Seven quantum particles joined as a network of 10 bonds: bounds from springs

Seven distinguishable particles of mass 1 move in the three-dimensional continuum at zero total momentum. They are bonded along 12, 13, 15, 16, 25, 34, 36, 37, 47, 67, and H = Σpᵢ²/2mᵢ + Σ_bonds v(r), with ħ = 1. Bound the ground-state energy E for v = −1/r and v = r³.

Bounds are rounded outwards (lower ones down, upper ones up), and the constants in their formulas in the safe direction. Percentages come from the printed numbers.

If the kinetic energy is at least Σap², with each p conjugate to its bond, then E is at least the sum of the lowest levels e(a) of ap² + v. The naive split divides each particle's 1/2m equally among its bonds. Any springs kr²/2 on the bonds give a split that wastes nothing: if their ground state has ⟨r²⟩ = (3/2)D on a bond, then a = kD²/2 and p = Σₗ⟨rₗ·r⟩pₗ/⟨r²⟩ (optimized Hall–Post). In the tables D, a and e are rounded down in turn, and sums count each bond of a row. For k = 1 the normal modes' z = ω² solve (z − 3)(z⁵ − 17z⁴ + 108z³ − 312z² + 389z − 147) = 0, and are 0.643, 2.29, 3, 3.84, 4.71, 5.51, so Σω = ΣD ≈ 10.5.
bonds | naive a | D | a
12, 15 | 1/8 + 1/4 = 3/8 | 1.092444 | 0.596716
13 | 1/8 + 1/8 = 1/4 | 1.008112 | 0.508144
16 | 1/8 + 1/6 = 7/24 | 1.035879 | 0.536522
25 | 1/4 + 1/4 = 1/2 | 1.154700 | 0.666666
34 | 1/8 + 1/4 = 3/8 | 1.073739 | 0.576457
36 | 1/8 + 1/6 = 7/24 | 0.964491 | 0.465121
37 | 1/8 + 1/6 = 7/24 | 0.962683 | 0.463379
47 | 1/4 + 1/6 = 5/12 | 1.099697 | 0.604666
67 | 1/6 + 1/6 = 1/3 | 1.042009 | 0.542891

For v = −1/r, scaling gives e(a) = −0.25/a. The best springs obey k ∝ 1/D^(3/2), solved by iteration (0.06 s) and rounded.
bond | naive e | e at k = 1 | tuned k | D | a | e
12 (×2) | −0.6667 | −0.4190 | 0.59 | 1.4250 | 0.5990 | −0.4174
13 | −1.0000 | −0.4920 | 0.89 | 1.0837 | 0.5226 | −0.4784
16 | −0.8572 | −0.4660 | 0.84 | 1.1235 | 0.5301 | −0.4717
25 | −0.5000 | −0.3751 | 0.5 | 1.5861 | 0.6289 | −0.3976
34 | −0.6667 | −0.4337 | 0.73 | 1.2338 | 0.5556 | −0.4500
36 | −0.8572 | −0.5375 | 1 | 1.0018 | 0.5018 | −0.4983
37 | −0.8572 | −0.5396 | 0.97 | 1.0221 | 0.5066 | −0.4935
47 | −0.6000 | −0.4135 | 0.69 | 1.2800 | 0.5652 | −0.4424
67 | −0.7500 | −0.4605 | 0.85 | 1.1148 | 0.5281 | −0.4734
Summing over bonds gives E ≥ −7.4217 (naive), −4.5559 (k = 1) and −4.5401 (tuned k). Parabolas α + 0.0872 kr²/2 that touch v lie above it, so envelope theory gives Σα + (3/2)Σω ≤ −6.0515 + 13.6617 × √0.0872, and E ≤ −2.0172. A Gaussian with variances sD has ⟨H⟩ ≤ 3.4155/s − 7.2550/√s, so E ≤ −3.8526 at s = 0.886. Write it as exp(−ρ²/4s). Any function of this hyperradius ρ sees at most −0.75900∇² − 29.476/ρ in 18 dimensions, the operator that reproduces those terms, so E ≤ −3.9609.
Thus −4.5401 ≤ E ≤ −3.9609. Relative to the best upper bound, the three splits fall short by 87%, 15% and 15%, and the envelope misses by 49%. Tuning the springs closes 3% of the gap left at k = 1.

For v = r³, scaling gives e(a) ≥ 3.45056 a^(3/5). The best springs obey k ∝ √D, solved by iteration (0.06 s) and rounded.
bond | naive e | e at k = 1 | tuned k | D | a | e
12 (×2) | 1.915 | 2.53133 | 0.98 | 1.102467 | 0.595562 | 2.52839
13 | 1.501 | 2.29869 | 0.95 | 1.033683 | 0.507537 | 2.29704
16 | 1.647 | 2.37488 | 0.96 | 1.059589 | 0.538909 | 2.38121
25 | 2.276 | 2.70541 | 1 | 1.158568 | 0.671139 | 2.71629
34 | 1.915 | 2.47941 | 0.97 | 1.093332 | 0.579756 | 2.48792
36 | 1.647 | 2.17986 | 0.93 | 0.993809 | 0.459260 | 2.16333
37 | 1.647 | 2.17496 | 0.92 | 0.992041 | 0.452706 | 2.14476
47 | 2.040 | 2.55151 | 0.98 | 1.116851 | 0.611204 | 2.56803
67 | 1.784 | 2.39175 | 0.96 | 1.068151 | 0.547654 | 2.40432
Summing over bonds gives E ≥ 18.287 (naive), 24.21913 (k = 1) and 24.21968 (tuned k). Parabolas α + 3 kr²/2 that touch v lie below it, so envelope theory gives Σα + (3/2)Σω ≥ −4.474 + 15.504 × √3, and E ≥ 22.379. A Gaussian with variances sD has ⟨H⟩ ≤ 3.8761/s + 70.917 s^(3/2), so E ≤ 24.301 at s = 0.266. Functions of its hyperradius see at most −0.86136∇² + 0.89206 ρ³ in 18 dimensions, so E ≤ 24.281.
Thus 24.21968 ≤ E ≤ 24.281. Relative to the best upper bound, the three splits fall short by 25%, 0.25% and 0.25%, and the envelope misses by 7.8%. Tuning the springs closes under 1% of the gap left at k = 1.